Closed-walk bounds for the Kitaev model on the anisotropic honeycomb lattice, K = (2, 3)

Spins 1/2, with their three Pauli matrices Γ, sit on the infinite anisotropic honeycomb lattice. Its 2D cell has two sites (A1, A2), and A2(−1,0) is A2 shifted by (−1,0) cells. Each cell's three bonds form two symmetry classes:
class 1, K₁ = 2: A1–A2, A1–A2(−1,0) (making chains)
class 2, K₂ = 3: A1–A2(0,−1) (making dimers)
A site uses a different Γ for each of its bonds in H = Σ K ΓᵢΓⱼ. Bound the ground-state energy per site, e, without assuming a flux sector.

Bounds are rounded outwards (lower ones down, upper ones up), and any percentage after “over” down. Gaps come from the printed bounds.

Kitaev's mapping turns H into free Majorana fermions with conserved bond signs uᵢⱼ = −uⱼᵢ = ±1. For the best signs, e = −⟨|ε|⟩/2, averaged over the eigenvalues ε of Mᵢⱼ = iKuᵢⱼ. Row sums show |ε| ≤ 7. The moments μₙ = ⟨εⁿ⟩ count closed walks, and odd loops cancel against their reverses. Let w₁, w₂, w₃ be the mean product of iu around these loops, from −1 (π flux) to 1:
w₁: A1–A2–A1(1,0)–A2(1,−1)–A1(1,−1)–A2(0,−1), one hexagon a cell
w₂: A1–A2–A1(0,1)–A2(0,1)–A1(1,1)–A2(1,0)–A1(1,0)–A2(1,−1)–A1(1,−1)–A2(0,−1), two decagons a cell
w₃: A1–A2–A1(1,0)–A2(1,0)–A1(2,0)–A2(2,−1)–A1(2,−1)–A2(1,−1)–A1(1,−1)–A2(0,−1), one decagon a cell
With ΣK² = 17 at A1,
  μ₂ = 17
  μ₄ = 465
  μ₆ = 14753 + 864w₁
  μ₈ = 503713 + 78336w₁
  μ₁₀ = 17979057 + 4921920w₁ + 103680w₂ + 23040w₃

Cauchy–Schwarz gives e ≥ −√μ₂/2 ≥ −2.0616. An even polynomial that touches t = |ε| from above at 3 and 6 uses more:
  32076 + 6075t² − 108t⁴ + t⁶ − 26244t = (t − 3)²(t − 6)²(99 + 18t + t²) ≥ 0.
Averaging gives 26244⟨|ε|⟩ ≤ 99884 + 864w₁, which is at most 100748, at w₁ = 1. So e ≥ −25187/13122 > −1.9195.

For a trial sector, take u = 1 along each bond as listed, but −1 on A1–A2, repeated in every cell. Then w₁ = 1, w₂ = 1 and w₃ = 1, and this sector has μ₄ = 465 and μ₆ = 15617. Hölder's inequality gives e ≤ −√(μ₂³/μ₄)/2 ≤ −1.6252, and polynomials under |ε| of degree 8, 12, 16, 20 and 60 give −1.8010, −1.8448, −1.8605, −1.8684 and −1.8801. An uncertified band sum is −1.8808.

Any even polynomial above |ε| on [0, 7] bounds e from below once every loop is given its worst flux. A linear program picks one of each degree, and Sturm's theorem checks it. The last two columns describe the uncertified optimum, and like the gap they use the loop relations.
degree | loop types | e ≥ | with loop relations | relative gap to −1.8801 | touches at t | w₁, w₂, w₃
2 | 0 | −2.0616 | −2.0616 | 9.7% | 4.1 | –
4 | 0 | −1.9603 | −1.9603 | 4.3% | 3.4, 7.0 | –
6 | 1 | −1.9186 | −1.9186 | 2.0% | 2.8, 6.0 | 1
8 | 1 | −1.9046 | −1.9046 | 1.3% | 2.5, 5.3, 7.0 | 1
10 | 3 | −1.8958 | −1.8958 | 0.84% | 2.1, 4.6, 6.5 | 1, 1, 1
12 | 4 | −1.8927 | −1.8913 | 0.60% | 1.9, 4.1, 6.1, 7.0 | 1, 1, 1
14 | 12 | −1.8904 | −1.8880 | 0.42% | 1.7, 3.7, 5.5, 6.7 | 1, 1, 1
16 | 19 | −1.8902 | −1.8861 | 0.32% | 1.5, 3.4, 5.2, 6.4, 7.0 | 1, 1, 1
18 | 53 | −1.8902 | −1.8847 | 0.24% | 1.4, 3.1, 4.7, 6.0, 6.8 | 1, 1, 1
20 | 102 | −1.8902 | −1.8838 | 0.20% | 1.3, 2.9, 4.4, 5.7, 6.6, 7.0 | 1, 1, 1
The 12722 loop relations at degree 20 are among the linear inequalities that follow when two loops' signs fix that of a third.

The best lower bound is the table's entry for degree 20 with loop relations, from a separate polynomial that isn't printed. So −1.8838 ≤ e ≤ −1.8801. At degree 20 with the loop relations, w₁ ≤ 0.84 would force e ≥ −1.8799, so over 92% of those hexagons have zero flux; and w₂ ≤ 0.77 would force e ≥ −1.8799, so over 88% of those decagons have zero flux; and w₃ ≤ 0.72 would force e ≥ −1.8800, so over 86% of those decagons have zero flux.